Weighted Anderson clusters for a spin-(1, ½, 1, ½, ½) Heisenberg strip with five sites, one triangle and one hexagon per cell

Each cell n ∈ ℤ has spins aₙ, bₙ, cₙ, dₙ and fₙ of lengths 1, ½, 1, ½ and ½ (ħ = 1), and

H = Σₙ [aₙ·bₙ + fₙ·cₙ₊₁ + 0.25 (aₙ·cₙ + cₙ·aₙ₊₁) + bₙ·dₙ + dₙ·fₙ + bₙ·fₙ].

Bound the ground-state energy per cell, e, by sharing each coupling among its copies in a finite cluster, equally and then optimally.

Gaps come from the printed, rounded bounds.

If the translates of K add up to H, then e is at least K's lowest level. All bounds are verified and rounded outwards. On the consecutive sites b₁, c₁, d₁, f₁, a₂, b₂, c₂ (written b₁…c₂), equal shares give

K = a₂·b₂ + f₁·c₂ + (1/4) (a₂·c₂ + c₁·a₂) + b₁·d₁ + d₁·f₁ + b₁·f₁.

The lowest sectors of K begin at −2.992 for total spin 0 (13 multiplets), −3.2542 for 1 (30), −2.763 for 2 (29) and −2.014 for 3 (17). So e ≥ −3.255.

On a₁…c₂, equal shares give

K = (1/2) (a₁·b₁ + a₂·b₂) + f₁·c₂ + (1/8) (a₁·c₁ + a₂·c₂) + b₁·d₁ + d₁·f₁ + b₁·f₁ + (1/4) c₁·a₂.

The lowest sectors of K begin at −2.9993 for total spin 0 (30 multiplets), −2.995 for 1 (72), −2.817 for 2 (76) and −2.254 for 3 (52). So e ≥ −3.000.

The lowest multiplet has ⟨a₁·b₁⟩ = −0.54 and ⟨a₂·b₂⟩ = −0.94; ⟨a₁·c₁⟩ = −1.52 and ⟨a₂·c₂⟩ = −0.95. To first order, moving part of a positive coupling to a copy with a higher mean raises the level. Optimizing and rounding gives

K = 0.7 a₁·b₁ + 0.3 a₂·b₂ + f₁·c₂ + 0.05 a₁·c₁ + 0.2 a₂·c₂ + b₁·d₁ + d₁·f₁ + b₁·f₁ + 0.25 c₁·a₂.

The lowest sectors of K begin at −2.919 for total spin 0, −2.9482 for 1, −2.901 for 2 and −2.362 for 3. So e ≥ −2.949. This cluster's −2.948 in the table below uses the shares before rounding.

Matrix-product states of bond dimension χ give e ≤ −2.365 (χ = 2), −2.673 (χ = 4), −2.740 (χ = 8), −2.768 (χ = 16), −2.785 (χ = 32) and −2.791 (χ = 48). For 9 of the 19 clusters tried, picked by their results, the table has the lower bound with equal shares, that level's total spin, and the bound with optimized shares. A gap is the distance to −2.791 as a fraction of |e| ≈ 2.791.

cluster | spins | states | equal shares | total spin | gap | optimized | gap | time
b₁…c₂ | 7 | 432 | −3.255 | 1 | 17% | −3.255 | 17% | 0.02 s
b₁…d₂ | 8 | 864 | −3.020 | 3/2 | 8.2% | −3.018 | 8.1% | 0.02 s
c₁…f₂ | 8 | 864 | −3.092 | ½ | 11% | −3.029 | 8.5% | 0.02 s
d₁…a₃ | 8 | 864 | −3.020 | 3/2 | 8.2% | −3.018 | 8.1% | 0.02 s
f₁…b₃ | 8 | 864 | −3.237 | ½ | 16% | −3.237 | 16% | 0.02 s
a₁…c₂ | 8 | 1296 | −3.000 | 0 | 7.5% | −2.948 | 5.6% | 0.07 s
f₁…c₃ | 9 | 2592 | −2.965 | ½ | 6.2% | −2.919 | 4.6% | 0.06 s
d₁…c₃ | 10 | 5184 | −3.149 | 0 | 13% | −2.910 | 4.3% | 0.2 s
d₁…d₃ | 11 | 10368 | −3.113 | ½ | 12% | −2.908 | 4.2% | 0.3 s

So −2.908 ≤ e ≤ −2.791. The lower bound comes from the row d₁…d₃, whose shares are listed below. The cluster f₁…b₃, which cuts d₁·f₁, b₁·f₁, c₁·a₂ on the left and f₂·c₃, a₃·c₃, b₃·d₃, b₃·f₃ on the right, leaves an optimized gap of 0.446, which is 2.8 times the 0.157 of a₁…c₂, which cuts f₀·c₁, c₀·a₁ on the left and b₂·d₂, b₂·f₂, c₂·a₃ on the right. On f₁…c₃ optimizing gains 0.046. With the rest kept equal, reweighting aₙ·bₙ and fₙ·cₙ₊₁ alone recovers over 99.9% of the unrounded gain; aₙ·cₙ alone, under 0.1%.

On d₁…d₃, the rounded shares below, listed from left to right, prove e ≥ −2.908. At the optimum, some state of the lowest level gives all copies of a term one mean. The means are uncertified.

term | copies' means at equal shares | new shares | common mean at the optimum | trial state
aₙ·bₙ | −0.81, −0.69 | 0.72, 0.28 | −0.867 | −0.874
fₙ·cₙ₊₁ | −0.69, −0.81 | 0.28, 0.72 | −0.867 | −0.874
aₙ·cₙ | −1.16, −1.16 | 0.125, 0.125 | −1.064 | −0.877
bₙ·dₙ | −0.10, −0.52 | 0.95, 0.05 | −0.232 | −0.247
dₙ·fₙ | −0.52, −0.10 | 0.05, 0.95 | −0.232 | −0.246
bₙ·fₙ | −0.35 | 1 | −0.126 | −0.068
cₙ·aₙ₊₁ | −1.36 | 0.25 | −1.271 | −1.044

With coupling J on aₙ·cₙ and cₙ·aₙ₊₁, the cluster a₁…c₂ has these rounded best shares. The upper bounds use χ ≤ 16.

J | equal-share bound | shares of aₙ·bₙ | aₙ·cₙ | e ≥ | e ≤
0.125 | −2.713 | 0.8, 0.2 | 0.02, 0.105 | −2.647 | −2.544
0.375 | −3.317 | 0.6, 0.4 | 0.1, 0.275 | −3.261 | −3.016
0.5 | −3.646 | 0.6, 0.4 | 0.1, 0.4 | −3.584 | −3.282
0.75 | −4.325 | 0.5, 0.5 | 0.1, 0.65 | −4.253 | −3.854